A few dressed operators in place of all of T1 and T2: 8 electrons in 8 orbitals of ethynol with its C1–C2 bond stretched to 2.05 Å

Ethynol (C₂H₂O, SMILES C#CO, with its heavy atoms numbered from the left), with its C1–C2 bond stretched from 1.20 to 2.05 Å. It lies in the xy plane. Bond lengths in Å: C2–O 1.30. We keep 8 electrons in 8 atom-centred combinations of RHF/cc-pVDZ orbitals, and freeze the other 14. They are 1 = sp(C2→O), 2 = sp(O→C2), 3 = sp(C1→C2), 4 = sp(C2→C1), 5 = pz(C1), 6 = p(C1), 7 = p(C2), 8 = pz(C2).

H = Σ h_pq E_pq + ½ Σ (pq|rs)(E_pq E_rs − δ_qr E_ps), where E_pq = a_p†a_q + b_p†b_q, and a and b annihilate up and down electrons. Our bounds are for this finite model, defined by these rounded integrals, with h_pq = h_qp, (pq|rs) = (qp|rs) = (rs|pq) and all others zero. Repulsion integrals under 3 were replaced by their mean field. All energies are in millihartree.
h11 = −3340, h22 = −3220, h33 = −2931, h44 = −3409, h55 = −2476, h66 = −2531, h77 = −3065, h88 = −3069, h12 = −639, h13 = 33, h14 = −64, h16 = 3, h17 = −3, h23 = −34, h24 = −91, h26 = 8, h27 = −6, h34 = −132, h36 = 20, h37 = 4, h46 = 12, h47 = −9, h58 = 8, h67 = 5
(11|11) = 813, (11|22) = 587, (11|33) = 271, (11|44) = 547, (11|55) = 216, (11|66) = 222, (11|77) = 583, (11|88) = 598, (22|22) = 1092, (22|33) = 200, (22|44) = 346, (22|55) = 168, (22|66) = 177, (22|77) = 399, (22|88) = 465, (33|33) = 735, (33|44) = 382, (33|55) = 545, (33|66) = 565, (33|77) = 297, (33|88) = 288, (44|44) = 702, (44|55) = 289, (44|66) = 296, (44|77) = 558, (44|88) = 559, (55|55) = 553, (55|66) = 511, (55|77) = 237, (55|88) = 231, (66|66) = 585, (66|77) = 246, (66|88) = 234, (77|77) = 567, (77|88) = 514, (88|88) = 583
(12|12) = 20, (13|13) = 4, (14|14) = 30, (17|17) = 62, (18|18) = 55, (24|24) = 11, (28|28) = 9, (34|34) = 9, (35|35) = 50, (36|36) = 54, (47|47) = 91, (48|48) = 88, (56|56) = 28, (67|67) = 3, (78|78) = 27
(11|12) = 40, (11|13) = 33, (11|14) = 17, (11|34) = −13, (11|36) = −3, (11|58) = −17, (11|67) = −15, (22|12) = 9, (22|13) = 23, (22|14) = 24, (22|17) = 3, (22|23) = −9, (22|24) = −61, (22|27) = −4, (22|34) = −4, (22|58) = −16, (22|67) = −7, (33|12) = −6, (33|13) = −15, (33|14) = −37, (33|24) = 23, (33|34) = −25, (33|36) = −4, (33|67) = −11, (44|12) = −8, (44|13) = 7, (44|14) = −54, (44|24) = 41, (44|34) = −12, (44|36) = −6, (44|58) = −4, (44|67) = −8, (55|12) = −3, (55|13) = −9, (55|14) = −21, (55|24) = 14, (55|34) = −20, (55|58) = −4, (55|67) = −13, (66|12) = −3, (66|13) = −9, (66|14) = −22, (66|23) = −3, (66|24) = 14, (66|34) = −22, (66|36) = −6, (66|47) = −4, (66|58) = −4, (66|67) = −16, (77|12) = 10, (77|13) = 15, (77|14) = 3, (77|24) = 14, (77|34) = −10, (77|36) = −4, (77|58) = −8, (77|67) = −10, (88|12) = 5, (88|13) = 16, (88|14) = 4, (88|24) = 9, (88|34) = −11, (88|36) = −3, (88|58) = −11, (88|67) = −10
(12|13) = 3, (12|14) = 6, (13|14) = 3, (13|34) = −3, (14|24) = −12, (15|18) = −4, (15|48) = −5, (16|17) = −4, (16|47) = −4, (17|27) = 4, (17|47) = 41, (18|28) = −4, (18|48) = 38, (27|47) = 5, (34|67) = 4, (35|48) = 11, (36|37) = 3, (36|47) = 13, (45|48) = 3

Can we bound the energy E of the lowest singlet to within 4 with a few well-chosen sums of cubic operators? The variational 2-RDM (two-electron reduced density matrix) lower bound, or bootstrap, is a semidefinite program. Its unknowns are the one- and two-body moments (expectation values), and it minimizes ⟨H⟩ under conditions that the true state meets. The moments that it finds, the minimizer, need not be those of any state. They can be taken real, and averaged over spin rotations and the changes of orbitals' signs that leave H unchanged. We start with the sum rules ⟨N⟩ = 8, ⟨E_pq N⟩ = 8⟨E_pq⟩ and ⟨S²⟩ = 0, and with ⟨O†O⟩ ≥ 0 for every O that removes two electrons (the P condition), adds two (Q) or moves one (G). The three-index conditions T1 and T2 are large, so we impose them only on a few chosen operators, such as eigenvectors of their matrices at the current minimizer. Each can give a separate inequality, or a row of a small matrix, which covers their combinations too. At each step we try further conditions, shortlist them by their results, and from that list keep the cheapest that meets the target, or else the cheapest that gains at least two thirds as much as the best.

For orbital 1, say, α1 = a1†a1, β1 = b1†b1, α1′ = 1 − α1, n1 = E11, q1 = n1 − 1, S1 is its spin, and s1 projects on single occupation. A configuration lists the number of electrons in each orbital. The upper bound comes from a trial state, here the lowest singlet eigenvector, at −15353.76. Its main configurations, with their weights rounded down, are 11111111 25.8%, 02111111 15.8%, 11021111 7.2%, 20111111 5.6%, 02021111 4.7%, 11201111 3.8%. Numbers are computed in floating point unless they are called proved. Proved bounds are rounded outwards. Unproved energies and gains can be off by 1 in their last digit, as we round them so that they add up. Working uses the printed numbers, an expectation value given without working uses the unrounded moments, and a 0 may be a small number rounded.

Step 1. P, Q and G give −15379.74, which leaves a gap of 25.98. We show a few of the moments, rounded, in units of 10⁻⁴. We mostly pick ones that differ a lot from the trial state's, or that a test below depends on.
moment | meaning | trial state | minimizer
q8 | excess electrons in pz(C2) | −1268 | −1856
s8 | pz(C2) singly occupied | 8123 | 7463
q5q8 | excess electrons in pz(C1) times excess electrons in pz(C2) | −1798 | −2451
S5·S8 | spin correlation of pz(C1) and pz(C2) | −5096 | −4497
E41 | an electron from sp(C2→O) to sp(C2→C1) | 806 | 841
E84² | a pair from sp(C2→C1) to pz(C2) | −182 | −473
E83E54 | electrons from sp(C1→C2) to pz(C2) and from sp(C2→C1) to pz(C1) | 639 | 1183
Against the trial state, the minimizer changes the terms of H that move no electrons by −18.7. Among the others, it saves most on moving an electron from sp(C2→O) to sp(C2→C1) (−4.8), then a pair from sp(C2→C1) to pz(C2) (−2.6), then a pair from sp(C2→C1) to p(C2) (−2.1).

Erdahl's T1 condition is ⟨O†O + OO†⟩ ≥ 0 for any sum O of products of three annihilators. The three-body terms cancel. T2 is like T1, but for products of a creator followed by two annihilators.
We count one eigenvector for each spin multiplet, and mark the quartets with a star. T1's lowest eigenvalues are −314, −252, −221, −217, −191, −161, −137, −128, −125, −114, −105, −104. T2's lowest eigenvalues are −387, −372, −319, −314, −304, −299, −283, −280, −263, −256, −256, −249*. The lowest eigenvector of T2 begins 0.40 a5†b7a7 − 0.28 a5†b6a6 + 0.25 a5†b8a8 + 0.23 b8†b8b5 + 0.23 a8†a8b5. These terms carry 41% of its weight, and on their own give ⟨O†O + OO†⟩ = 758, so the small terms are what makes it negative.

To find the numbered tests, we scan thousands of simple three-index inequalities at the minimizer, and pick a few that it breaks, favouring short ones with a large estimated gain.

(1) This tests the amplitude for moving two electrons from sp(C1→C2) and sp(C2→C1) to pz(C1) and pz(C2) with the T1 operators u = a5b5a8, v = a3a4b5 and w = a6b6a8, writing (u,v) for ⟨u†v + vu†⟩.
(u,u) = ⟨α5β5α8 + α5′β5′α8′⟩ = ⟨1 − α5 − β5 − α8 + α5β5 + α5α8 + β5α8⟩ = 10000 − 5774 − 5774 − 4072 + 1987 + 311 + 3309 = −13, which is already impossible
(v,v) = ⟨α3α4β5 + α3′α4′β5′⟩ = ⟨1 − α3 − α4 − β5 + α3α4 + α3β5 + α4β5⟩ = 10000 − 4230 − 5946 − 5774 + 273 + 1948 + 3980 = 251
(w,w) = ⟨α6β6α8 + α6′β6′α8′⟩ = ⟨1 − α6 − β6 − α8 + α6β6 + α6α8 + β6α8⟩ = 10000 − 4956 − 4956 − 4072 + 1023 + 1446 + 3043 = 1528
(u,v) = ⟨−a5†a8†a4a3⟩ = 123
(u,w) = ⟨a6†b6†b5a5⟩ = −205
(v,w) = 0
For O = 7u − 3v + w, (O,O) = 49(−13) + 9(251) + 1528 − 42(123) + 14(−205) − 6(0) = −4886, which is impossible. The trial state gives 2387.

T2′ extends T2 by letting each of its two squares add its own single annihilators, on any of the same orbitals, to O. Three sets in braces give the orbitals for each of O's three factors. Eigenvectors halfway to the trial state are taken at the mean of its moments and the minimizer's.
A condition's cost is its number of Lagrange multipliers: one for an equation or inequality, and r(r + 1)/2 for each spin block with r rows, which makes 6304 for P, Q and G. Its gain is the rise in the bound when we add it and solve again.
To search for good orbitals for a type of condition, we estimate the gains of many choices, solve with up to three of the most promising, and list the best. Other candidates may just take the orbitals of a numbered test. In all we solve with 12 conditions, and list 11.
condition | cost | gain
lowest T2 eigenvector | 1 | 0.75
(1) with any coefficients | 6 | 0.30
10 lowest T1 eigenvectors as separate inequalities | 10 | 1.83
10 lowest T2 eigenvectors as separate inequalities | 10 | 1.79
20 lowest T1 eigenvectors as separate inequalities | 20 | 2.91
10 lowest T1 eigenvectors as one matrix | 55 | 2.54
10 lowest T1 eigenvectors halfway to the trial state as one matrix | 55 | 4.38
10 lowest T2 eigenvectors as one matrix | 55 | 2.10
20 lowest T2 eigenvectors as one matrix | 146 | 3.69
T2 on {5,8}†{5,6,7}{5,6,7} | 192 | 0.33
T2′ on the commutators [H, a_p] | 300 | 0.00
We keep the 10 lowest T1 eigenvectors halfway to the trial state as one matrix, and the gap falls to 21.60.

Step 2. The unit is now 10⁻³.
moment | meaning | trial state | minimizer
S1·S2 | spin correlation of sp(C2→O) and sp(O→C2) | −398 | −410
S3·S8 | spin correlation of sp(C1→C2) and pz(C2) | −127 | −104
S4·S5 | spin correlation of sp(C2→C1) and pz(C1) | −127 | −103
E41 | an electron from sp(C2→O) to sp(C2→C1) | 81 | 84
E43q1 | an electron from sp(C1→C2) to sp(C2→C1), times excess electrons in sp(C2→O) | −180 | −166

T1's lowest eigenvalues are −18, −15, −14, −13, −12, −11, −11, −10, −9.0, −7.9, −7.2, −7.2. T2's lowest eigenvalues are −25, −23, −22, −22, −22, −20, −20, −19, −19, −18, −18, −17. The lowest eigenvector of T2 begins 0.39 a8†a8b5 + 0.37 b8†b8b5 + 0.27 a8†b5a5 − 0.22 a6†a6b5 − 0.22 b6†b6b5. These terms carry 46% of its weight, and on their own give ⟨O†O + OO†⟩ = 22.

(2) This tests the amplitude for moving an electron from sp(C1→C2) to sp(C2→C1) with the T1 operators u = a1a2a3, v = a1a2a4 and w = a1a3a4.
(u,u) = ⟨α1α2α3 + α1′α2′α3′⟩ = ⟨1 − α1 − α2 − α3 + α1α2 + α1α3 + α2α3⟩ = 0
(v,v) = ⟨α1α2α4 + α1′α2′α4′⟩ = ⟨1 − α1 − α2 − α4 + α1α2 + α1α4 + α2α4⟩ = 2
(w,w) = ⟨α1α3α4 + α1′α3′α4′⟩ = ⟨1 − α1 − α3 − α4 + α1α3 + α1α4 + α3α4⟩ = 13
(u,v) = ⟨−a4†a3 + a4†a3α1 + a4†a3α2⟩ = 3
(u,w) = ⟨a4†a2 − a4†a2α1 − a4†a2α3⟩ = 0
(v,w) = ⟨−a3†a2 + a3†a2α1 + a3†a2α4⟩ = 7
For O = 3u − 3v + w, (O,O) = 9(0) + 9(2) + 13 − 18(3) + 6(0) − 6(7) = −65, which is impossible. The trial state gives 23.1. Mixing in 65/88.1 ≈ 74% of the trial state would repair it, so alone it can close at most that much of the gap.

We solve with 11 conditions, and list 10.
condition | cost | gain
(2) alone | 1 | 0.28
10 lowest T1 eigenvectors as separate inequalities | 10 | 0.75
10 lowest T2 eigenvectors as separate inequalities | 10 | 1.33
20 lowest T2 eigenvectors as separate inequalities | 20 | 1.42
10 lowest T2 eigenvectors halfway to the trial state as one matrix | 46 | 2.05
10 lowest T1 eigenvectors as one matrix | 55 | 1.11
10 lowest T1 eigenvectors halfway to the trial state as one matrix | 55 | 1.90
10 lowest T2 eigenvectors as one matrix | 55 | 1.57
10 lowest T1 eigenvectors in one matrix with those kept | 210 | 1.45
T1 on {1}{3,4,7}{2,3,4,6} | 255 | 0.54
We keep the 20 lowest T2 eigenvectors as separate inequalities, and the gap falls to 20.18.

Step 3. The unit is now 10⁻⁴.
moment | meaning | trial state | minimizer
S1·S2 | spin correlation of sp(C2→O) and sp(O→C2) | −3983 | −4086
S5·S7 | spin correlation of pz(C1) and p(C2) | −2211 | −1873
S6·S8 | spin correlation of p(C1) and pz(C2) | −2209 | −1737
E41 | an electron from sp(C2→O) to sp(C2→C1) | 806 | 833
E43q1 | an electron from sp(C1→C2) to sp(C2→C1), times excess electrons in sp(C2→O) | −1800 | −1669

T1's lowest eigenvalues are −118, −100, −79, −76, −68, −65, −62, −58, −54, −53, −51, −49. T2's lowest eigenvalues are −175, −167, −155, −140, −136, −130, −121, −120, −117, −116, −114, −114*. The lowest eigenvector of T2 begins 0.38 b6†b7b6 − 0.33 a7†b6a6 − 0.29 a7†b7a7 + 0.22 a6†b7a6 + 0.21 a8†a6b5. These terms carry 43% of its weight, and on their own give ⟨O†O + OO†⟩ = 1202.

(3) This tests the amplitude for moving an electron from sp(C1→C2) to sp(C2→C1) with the T1 operators u = a1a2a3, v = a1a2a4 and w = a1a6a7.
(u,u) = ⟨α1α2α3 + α1′α2′α3′⟩ = ⟨1 − α1 − α2 − α3 + α1α2 + α1α3 + α2α3⟩ = −1, which is already impossible
(v,v) = ⟨α1α2α4 + α1′α2′α4′⟩ = ⟨1 − α1 − α2 − α4 + α1α2 + α1α4 + α2α4⟩ = 21
(w,w) = ⟨α1α6α7 + α1′α6′α7′⟩ = ⟨1 − α1 − α6 − α7 + α1α6 + α1α7 + α6α7⟩ = 313
(u,v) = ⟨−a4†a3 + a4†a3α1 + a4†a3α2⟩ = 28
(u,w) = ⟨a6†a7†a3a2⟩ = 16
(v,w) = ⟨a6†a7†a4a2⟩ = −55
For O = 6u − 5v − w, (O,O) = 36(−1) + 25(21) + 313 − 60(28) − 12(16) + 10(−55) = −1620, which is impossible. The trial state gives 667. So alone it can close at most 1620/2287 ≈ 71% of the gap.

We solve with 11 conditions, and list 10.
condition | cost | gain
(3) alone | 1 | 0.21
10 lowest T1 eigenvectors as separate inequalities | 10 | 1.24
10 lowest T2 eigenvectors as separate inequalities | 10 | 1.46
10 lowest T2 eigenvectors halfway to the trial state as one matrix | 46 | 2.23
10 lowest T1 eigenvectors as one matrix | 55 | 1.79
10 lowest T1 eigenvectors halfway to the trial state as one matrix | 55 | 2.63
10 lowest T2 eigenvectors as one matrix | 55 | 1.81
T1 on {1,4}{2,4}{2,3,4} | 101 | 0.73
10 lowest T1 eigenvectors in one matrix with those kept | 210 | 2.07
10 lowest T2 eigenvectors in one matrix with those kept | 409 | 2.51
We keep the 10 lowest T2 eigenvectors halfway to the trial state as one matrix, and the gap falls to 17.95.

Step 4. The unit is now 10⁻³.
moment | meaning | trial state | minimizer
s5 | pz(C1) singly occupied | 812 | 767
q2q3 | excess electrons in sp(O→C2) times excess electrons in sp(C1→C2) | −44 | −52
S1·S2 | spin correlation of sp(C2→O) and sp(O→C2) | −398 | −408
S5·S8 | spin correlation of pz(C1) and pz(C2) | −510 | −472
E41 | an electron from sp(C2→O) to sp(C2→C1) | 81 | 83
Against the trial state, the minimizer changes the terms of H that move no electrons by −11.1. Among the others, it saves most on moving an electron from sp(C2→O) to sp(C2→C1) (−4.1), then a pair from sp(C2→C1) to pz(C2) (−1.9), then two electrons from sp(C2→O) and sp(C2→C1) to p(C2) (−1.4).

T1's lowest eigenvalues are −10, −9.1, −9.0, −8.0, −7.2, −6.9, −6.7, −6.5, −5.7, −5.3, −5.1, −4.9. T2's lowest eigenvalues are −15, −14, −14, −13, −13, −12, −12, −12, −11, −11, −11, −10. The lowest eigenvector of T2 begins 0.23 b7†b8b5 + 0.22 a7†a8b5 + 0.22 a7†a7b4 − 0.21 b5†b5b4 + 0.21 b6†b8b5. These terms carry 24% of its weight, and on their own give ⟨O†O + OO†⟩ = 20.

(4) This tests the amplitude for moving an electron from sp(C2→O) to sp(C2→C1) with the T1 operators u = a1a2a3, v = a1a2a4 and w = a2a3a4.
(u,u) = ⟨α1α2α3 + α1′α2′α3′⟩ = ⟨1 − α1 − α2 − α3 + α1α2 + α1α3 + α2α3⟩ = 0
(v,v) = ⟨α1α2α4 + α1′α2′α4′⟩ = ⟨1 − α1 − α2 − α4 + α1α2 + α1α4 + α2α4⟩ = 3
(w,w) = ⟨α2α3α4 + α2′α3′α4′⟩ = ⟨1 − α2 − α3 − α4 + α2α3 + α2α4 + α3α4⟩ = 23
(u,v) = ⟨−a4†a3 + a4†a3α1 + a4†a3α2⟩ = 2
(u,w) = ⟨−a4†a1 + a4†a1α2 + a4†a1α3⟩ = 6
(v,w) = ⟨a3†a1 − a3†a1α2 − a3†a1α4⟩ = 3
For O = 5u − 2v − w, (O,O) = 25(0) + 4(3) + 23 − 20(2) − 10(6) + 4(3) = −53, which is impossible. The trial state gives 26.5.

We solve with 11 conditions, and list 10.
condition | cost | gain
lowest T1 eigenvector | 1 | 0.15
(4) with any coefficients | 6 | 0.11
10 lowest T1 eigenvectors as separate inequalities | 10 | 0.65
10 lowest T2 eigenvectors as separate inequalities | 10 | 0.59
10 lowest T1 eigenvectors as one matrix | 55 | 0.93
10 lowest T2 eigenvectors as one matrix | 55 | 0.70
10 lowest T2 eigenvectors halfway to the trial state as one matrix | 55 | 0.89
T2 on {5,8}†{1,2}{2,4} | 126 | 0.04
10 lowest T1 eigenvectors in one matrix with those kept | 210 | 1.14
10 lowest T2 eigenvectors in one matrix with those kept | 709 | 1.68
We keep the 10 lowest T1 eigenvectors in one matrix with those kept, and the gap falls to 16.81.

Step 5. The unit is now 10⁻⁴.
moment | meaning | trial state | minimizer
q8 | excess electrons in pz(C2) | −1268 | −1608
s8 | pz(C2) singly occupied | 8123 | 7668
S1·S2 | spin correlation of sp(C2→O) and sp(O→C2) | −3983 | −4062
E41 | an electron from sp(C2→O) to sp(C2→C1) | 806 | 831
E43q1 | an electron from sp(C1→C2) to sp(C2→C1), times excess electrons in sp(C2→O) | −1800 | −1684

T1's lowest eigenvalues are −71, −69, −55, −50, −49, −46, −45, −45, −43, −40, −37, −37. T2's lowest eigenvalues are −116, −114, −107, −102, −94, −93, −89, −86, −82, −82, −78, −77.

(5) This tests the amplitude for moving an electron from sp(C1→C2) to sp(C2→C1) with the T1 operators u = a1a2a3 and v = a1a2a4.
(u,u) = ⟨α1α2α3 + α1′α2′α3′⟩ = ⟨1 − α1 − α2 − α3 + α1α2 + α1α3 + α2α3⟩ = −2, which is already impossible
(v,v) = ⟨α1α2α4 + α1′α2′α4′⟩ = ⟨1 − α1 − α2 − α4 + α1α2 + α1α4 + α2α4⟩ = 27
(u,v) = ⟨−a4†a3 + a4†a3α1 + a4†a3α2⟩ = 25
For O = 2u − v, (O,O) = 4(−2) + 27 − 4(25) = −81, which is impossible. The trial state gives 32. So alone it can close at most 81/113 ≈ 72% of the gap.

Braces limit O to some orbitals.
We solve with 11 conditions, and list 10.
condition | cost | gain
(5) alone | 1 | 0.08
10 lowest T1 eigenvectors as separate inequalities | 10 | 0.63
10 lowest T2 eigenvectors as separate inequalities | 10 | 0.62
20 lowest T2 eigenvectors as separate inequalities | 20 | 0.80
10 lowest T1 eigenvectors halfway to the trial state as one matrix | 46 | 1.50
10 lowest T1 eigenvectors as one matrix | 55 | 0.96
10 lowest T2 eigenvectors as one matrix | 55 | 0.81
T1 on {1,2,3,4} | 220 | 0.81
10 lowest T1 eigenvectors in one matrix with those kept | 465 | 1.22
10 lowest T2 eigenvectors in one matrix with those kept | 709 | 1.57
We keep the 10 lowest T1 eigenvectors halfway to the trial state as one matrix, and the gap falls to 15.31.

Step 6. The unit is now 10⁻³.
moment | meaning | trial state | minimizer
q8 | excess electrons in pz(C2) | −127 | −167
s5 | pz(C1) singly occupied | 812 | 768
s8 | pz(C2) singly occupied | 812 | 763
E41 | an electron from sp(C2→O) to sp(C2→C1) | 81 | 85
E84² | a pair from sp(C2→C1) to pz(C2) | −18 | −45

T1's lowest eigenvalues are −6.1, −5.1, −5.0, −4.1, −4.1, −3.9, −3.9, −3.8, −3.4, −3.4, −3.4, −3.2. T2's lowest eigenvalues are −11, −10, −9.8, −9.4, −9.3, −8.9, −8.1, −8.0, −7.9, −7.4, −6.9, −6.7. The lowest eigenvector of T2 begins 0.29 b6†b7b6 + 0.20 a6†b7a6 − 0.19 a7†b7a7 − 0.18 b7†b7b6 − 0.16 a4†b8a8. These terms carry 22% of its weight, and on their own give ⟨O†O + OO†⟩ = 34.

condition | cost | gain
lowest T1 eigenvector | 1 | 0.10
10 lowest T1 eigenvectors as separate inequalities | 10 | 0.41
10 lowest T2 eigenvectors as separate inequalities | 10 | 0.61
20 lowest T2 eigenvectors as separate inequalities | 20 | 0.80
10 lowest T1 eigenvectors as one matrix | 55 | 0.58
10 lowest T2 eigenvectors as one matrix | 55 | 0.72
T2 on {5,6,7,8}†{1}{2,3,4} | 378 | 0.14
10 lowest T2 eigenvectors in one matrix with those kept | 709 | 1.41
10 lowest T1 eigenvectors in one matrix with those kept | 781 | 1.38
We keep the 10 lowest T2 eigenvectors in one matrix with those kept, and the gap falls to 13.90.

We stop here, at our limit of six steps.

These six additions cost 1086, and fall short of the target. Leaving out each addition in turn would lose 0.00, 0.00, 0.00, 0.58, 1.62 and 1.41. For comparison, P, Q and G would leave 13.43 with all of T1 at a cost of 15792, or 4.32 with all of T2′ at a cost of 164856.

For the conditions that we kept, the Lagrange multipliers write H as a constant plus terms with nonnegative expectation values (a sum-of-squares certificate, too long to print). Rounding them and the trial state, checking in exact arithmetic and rounding the result outwards proves −15367.67 ≤ E ≤ −15353.76.
Evaluating the certificate in the trial state shows where the remaining gap is, rounded so as to add up: 0.92 in P, 1.57 in Q, 6.87 in G, 1.28 in step 4's addition, 0.68 in step 5's addition and 2.58 in step 6's addition. The other conditions have under 0.01 each.